Two-sided bounds on the ionization energies of guanidine

Guanidine, CH₅N₃, has the SMILES NC(N)=N, whose order numbers its heavy atoms. It is held planar, with these (y, z) in Å: N1 (0.84, 0.81), C2 (−0.30, 0.03), N3 (−0.04, −1.32), N4 (−1.52, 0.44), H on N1 (1.77, 0.43), H on N1 (0.76, 1.82), H on N3 (0.88, −1.72), H on N3 (−0.84, −1.94), H on N4 (−1.56, 1.46). Ĥ is the Coulomb Hamiltonian of 8 electrons (24 more are frozen) in 8 orbitals: 1a″² 2a″² 13a′² 3a″² of Hartree–Fock (RHF) in cc-pVDZ, and the span of their 4 most occupied MP2 natural virtuals. Its rounded integrals define a finite-basis problem, not the continuum one. Energies are in eV, with totals counted from E(RHF) = −204.139 Eh. The Fock levels are 1a″ −15.14 (35% on C2), 2a″ −11.12 (52% on N1), 13a′ −10.98 (85% on N4), 3a″ −9.03 (62% on N4), 4a″ 10.73 (56% on C2), 14a′ 25.21, 5a″ 28.10 and 6a″ 29.36. Percentages are uncertified weights of orbitals on atoms and, below, of vectors in excitations i → a of the RHF determinant (only the largest are listed).

ψ is the lowest of 924 ¹A′ states (in Cs). Bound the vertical ionization energies I₁ ≤ I₂ ≤ …, counted within each symmetry, to ²A″ and ²A′ states of CH₅N₃⁺ in the same orbitals, with trial spaces of up to n + 1 holes and n particles (1h, 2h1p, …) and sharp floors under higher levels. Bounds are rounded outwards. Widths are taken from the printed bounds; other table entries, intermediate steps and diagnostics use unrounded values.

As exceptions, the intervals for I + ε and comparisons between bounds come from the printed numbers. In the tables, the Ritz value θ₁ is an upper bound, and so is rounded up.

A converged Temple bound fixes ψ's energy at −1.6620. Counted from there, Ritz values θ_j are upper bounds on I_j. Let W be the Gram matrix of their residuals, with W₁₁ = σ₁². Let β_m be level m + 1, rounded down after an untimed diagonalization and proved by a Cholesky factorization, so that I_(m+1) ≥ β_m. If θ_m < β_m, the eigenvalues of the m×m matrix θ_j δ_jk − W_jk/√((β_m − θ_j)(β_m − θ_k)) are lower bounds on I₁ to I_m (Lehmann; Temple for m = 1).

²A″ has 1204 states, beginning with 91% 3a″ hole, 90% 2a″ hole, 85% 1a″ hole and 54% 2a″ 3a″ → 4a″, and β₁ = 10.11, β₂ = 13.97 and β₃ = 19.04. The bare 3a″ hole has θ = 9.028 + 1.662, and 40% of its variance is from 2h1p terms; its largest part is 14% 13a′² 3a″ → 14a′². At 3h2p, θ₁ = 8.410, θ₂ = 10.221, W₁₁ = 5.980, W₂₂ = 7.305 and |W₁₂| = 0.08389. Temple gives I₁ ≥ 8.410 − 5.980/(10.11 − 8.410) ≈ 4.89. For m = 2 the diagonal is 8.410 − 5.980/5.560 = 7.33 and 10.221 − 7.305/3.749 = 8.27, and the coupling 0.08389/√(5.560×3.749) = 0.0184, so I₁ ≥ 7.33 and I₂ ≥ 8.27.
space | size | ms | θ₁ | σ₁ | I₁ ≥ (m = 1) | I₁ ≥ (m = 2) | I₁ ≥ (m = 3) | I₂ without β₁ | I₃ without β₂
1h | 3 | 3 | 10.69 | 9.20 | – | −64.67 | −22.69 | [−1.91, 12.79] | [0.60, 16.81]
2h1p | 39 | 2 | 9.35 | 6.80 | −50.94 | −16.69 | −2.42 | [2.63, 11.62] | [4.88, 15.42]
3h2p | 215 | 4 | 8.42 | 2.45 | 4.89 | 7.33 | 7.84 | [9.39, 10.23] | [12.48, 14.09]
4h3p | 602 | 23 | 8.35 | 1.11 | 7.64 | 8.12 | 8.22 | [9.89, 10.15] | [13.55, 14.01]
5h4p | 989 | 99 | 8.3276 | 0.287 | 8.2814 | 8.3130 | 8.3199 | [10.107, 10.120] | [13.954, 13.975]
6h5p | 1165 | 160 | 8.3270 | 0.0719 | 8.3240 | 8.3259 | 8.3264 | [10.1176, 10.1189] | [13.9712, 13.9739]
At 3h2p, m = 3 is 6.1 times as tight as Temple.

²A′ has 1148 states, beginning with 90% 13a′ hole, 81% 2a″ 13a′ → 4a″, 74% 13a′ 3a″ → 4a″ and 88% 2a″ 13a′ → 4a″, and β₁ = 19.29, β₂ = 20.23 and β₃ = 21.19. The bare 13a′ hole has θ = 10.984 + 1.662, and 48% of its variance is from 2h1p terms; its largest part is 19% 13a′² → 14a′. At 2h1p, Temple gives I₁ ≥ 10.635 − 6.220²/(19.29 − 10.635) ≈ 6.16.
space | size | ms | θ₁ | σ₁ | I₁ ≥ (m = 1) | I₁ ≥ (m = 2) | I₁ ≥ (m = 3)
1h | 1 | 1 | 12.65 | 10.2 | −2.87 | – | –
2h1p | 29 | 3 | 10.64 | 6.22 | 6.16 | – | –
3h2p | 197 | 4 | 9.83 | 2.67 | 9.07 | −10.72 | −7.20
4h3p | 574 | 20 | 9.731 | 0.987 | 9.628 | 9.637 | 9.644
5h4p | 951 | 85 | 9.7203 | 0.312 | 9.7100 | 9.7109 | 9.7117
6h5p | 1119 | 140 | 9.7195 | 0.0600 | 9.7190 | 9.7191 | 9.7191
At 3h2p, m = 2 is 27 times looser than Temple.

The best bounds, including those from β, compare with Koopmans' theorem (ε is the Fock level, as rounded) as follows, for the distinct tabulated levels enclosed to within 2 eV:
state | largest part | I | width/I | Koopmans' −ε | I + ε
1 ²A″ | 91% 3a″ hole | [8.3264, 8.3270] | 0.0072% | 9.03 | [−0.7036, −0.7030]
1 ²A′ | 90% 13a′ hole | [9.7191, 9.7195] | 0.0041% | 10.98 | [−1.2609, −1.2605]
2 ²A″ | 90% 2a″ hole | [10.1176, 10.1189] | 0.013% | 11.12 | [−1.0024, −1.0011]
3 ²A″ | 85% 1a″ hole | [13.9712, 13.9739] | 0.019% | 15.14 | [−1.1688, −1.1661]